Ground-state bootstrap of a circuit of four Josephson junctions on three islands

Superconducting islands 1, 2 and 3 and the ground, 0, are joined by the junctions 1–0 (area 0.5), 1–2 (flux phase π), 2–0 (area 0.5, two pairs at a time) and 2–3. A junction of the default area, 1, has capacitance C and Josephson energy 0.5, in units of e²/2C. A further capacitance 2C joins 3–0. H = 4nᵀc⁻¹n + V, where c is the capacitance matrix in units of C, nⱼ = −i ∂/∂φⱼ counts Cooper pairs, with no cut-off, and
  V = −0.25 cos φ₁ + 0.5 cos(φ₁ − φ₂) − 0.25 cos 2φ₂ − 0.5 cos(φ₂ − φ₃).
Bound the ground energy E₀ on both sides.

Bounds, including derived ones, are rounded outwards (lower ones down, upper ones up). Gaps and growth factors come from the printed numbers.

Here c = [1.5, −1, 0; −1, 2.5, −1; 0, −1, 3], so the charging energy is (104n₁² + 96n₁n₂ + 32n₁n₃ + 72n₂² + 48n₂n₃ + 44n₃²)/27. The ground state is invariant under (φ₁, φ₂, φ₃) → (−φ₁, −φ₂, −φ₃). For an angle θ, write i[H, θ] = 2κm with [θ, m] = i, and V′ = i[m, V]. The stationarity of m sin tθ is the recursion 2κt⟨m cos tθ m⟩ = ⟨V′ sin tθ⟩ − ½κt³⟨cos tθ⟩. For instance, at t = 1:
  θ = φ₁: κ = 104/27, m = (13n₁ + 6n₂ + 2n₃)/13, V′ = (13 sin φ₁ − 14 sin(φ₁ − φ₂) + 12 sin 2φ₂ + 8 sin(φ₂ − φ₃))/52
    ⟨m cos θ m⟩ = (351 − 5408⟨cos φ₁⟩ − 378⟨cos φ₂⟩ − 351⟨cos 2φ₁⟩ + 378⟨cos(2φ₁ − φ₂)⟩ − 324⟨cos(φ₁ + 2φ₂)⟩ − 216⟨cos(φ₁ + φ₂ − φ₃)⟩ + 216⟨cos(φ₁ − φ₂ + φ₃)⟩ + 324⟨cos(φ₁ − 2φ₂)⟩)/21632
  θ = φ₁ − φ₂: κ = 80/27, m = 0.7n₁ − 0.3n₂ − 0.1n₃, V′ = 0.175 sin φ₁ − 0.5 sin(φ₁ − φ₂) − 0.15 sin 2φ₂ − 0.1 sin(φ₂ − φ₃)
    ⟨m cos θ m⟩ = (−540 + 189⟨cos φ₂⟩ + 162⟨cos(φ₁ + φ₂)⟩ + 108⟨cos(φ₁ − φ₃)⟩ − 3200⟨cos(φ₁ − φ₂)⟩ − 189⟨cos(2φ₁ − φ₂)⟩ + 540⟨cos(2φ₁ − 2φ₂)⟩ − 108⟨cos(φ₁ − 2φ₂ + φ₃)⟩ − 162⟨cos(φ₁ − 3φ₂)⟩)/12800

For a real periodic F, H is the local energy ε = (H exp F)/exp F plus a positive form in the operators ∂ⱼ − ∂ⱼF. Take
  F = 0.06 cos φ₁ − 0.15 cos(φ₁ − φ₂) + 0.02 cos 2φ₂ + 0.17 cos(φ₂ − φ₃)
  ∂₁F = −0.06 sin φ₁ + 0.15 sin(φ₁ − φ₂)
  ∂₂F = −0.15 sin(φ₁ − φ₂) − 0.04 sin 2φ₂ − 0.17 sin(φ₂ − φ₃)
  ∂₃F = 0.17 sin(φ₂ − φ₃)
  ε = (−10637 − 2550 cos φ₁ + 2520 cos φ₂ + 936 cos 2φ₁ + 720 cos(φ₁ + φ₂) + 2040 cos(φ₁ − φ₃) + 7500 cos(φ₁ − φ₂) − 4950 cos 2φ₂ − 1632 cos(φ₂ + φ₃) − 9700 cos(φ₂ − φ₃) − 2520 cos(2φ₁ − φ₂) + 576 cos(φ₁ + 2φ₂) + 1632 cos(φ₁ + φ₂ − φ₃) − 1632 cos(φ₁ − φ₂ + φ₃) − 576 cos(φ₁ − 2φ₂) + 4500 cos(2φ₁ − 2φ₂) − 2040 cos(φ₁ − 2φ₂ + φ₃) − 720 cos(φ₁ − 3φ₂) + 288 cos 4φ₂ + 1632 cos(3φ₂ − φ₃) + 4913 cos(2φ₂ − 2φ₃))/135000
A sum of squares proves ε ≥ −0.28, so E₀ ≥ −0.28.

At level L, an operator O combines products of up to L of V's exponentials, and of up to L − 1 with one nⱼ. Every state has ⟨O†O⟩ ≥ 0, and the ground state is stationary and has ⟨O†[H, O]⟩ ≥ 0 too. The least and greatest ⟨H⟩ that they allow bound E₀, by exactly checked semidefinite duals. The gap is from the lower bound to the best trial energy, relative to the energy gained from V, −E₀ ≈ 0.102.

L | operators | lower, from ⟨O†O⟩ alone | lower | upper | gap | seconds
1 | 12 | −0.2258 | −0.1253 | none | 0.23 | 0.1
2 | 68 | −0.10258 | −0.101866 | 6.7672 | 6.3×10⁻⁴ | 19

Trial states give E₀ ≤ −0.0112 (a product state) and E₀ ≤ −0.101802 (all |nⱼ| ≤ 9). With constraints left out at level 2:

restriction | lower | distance from the best trial energy grows by
⟨O†[H, O]⟩ ≥ 0 only at level 1, stationarity kept | −0.10248 | ×11
no new operator uses φ₁ | −0.10258 | ×12
no new operator uses φ₂ − φ₃ | −0.1054 | ×56

The constraints bound other means too. The last two columns are uncertified.

mean of | certified at level 2, with ⟨H⟩ ≤ the trial energy | an optimum of ⟨O†O⟩ ≥ 0 at level 1 | product state
cos φ₁ | [0.0658, 0.0669] | 0.23 | 0.066
cos(φ₁ − φ₂) | [−0.1668, −0.1644] | −0.31 | −0.00095
cos 2φ₂ | [0.02367, 0.02398] | 0.13 | 0.023
cos(φ₂ − φ₃) | [0.1913, 0.1943] | 0.33 | 0 within 10⁻⁴

O = −sin(φ₂ − φ₃) has zero mean, ⟨O[H, O]⟩ ≤ 1.279 and ⟨O²⟩ ≥ 0.492, so E₁ − E₀ ≤ 2.600 (diagonalization gives 1.593). Second-order perturbation theory gives −0.10286, which is provably too low.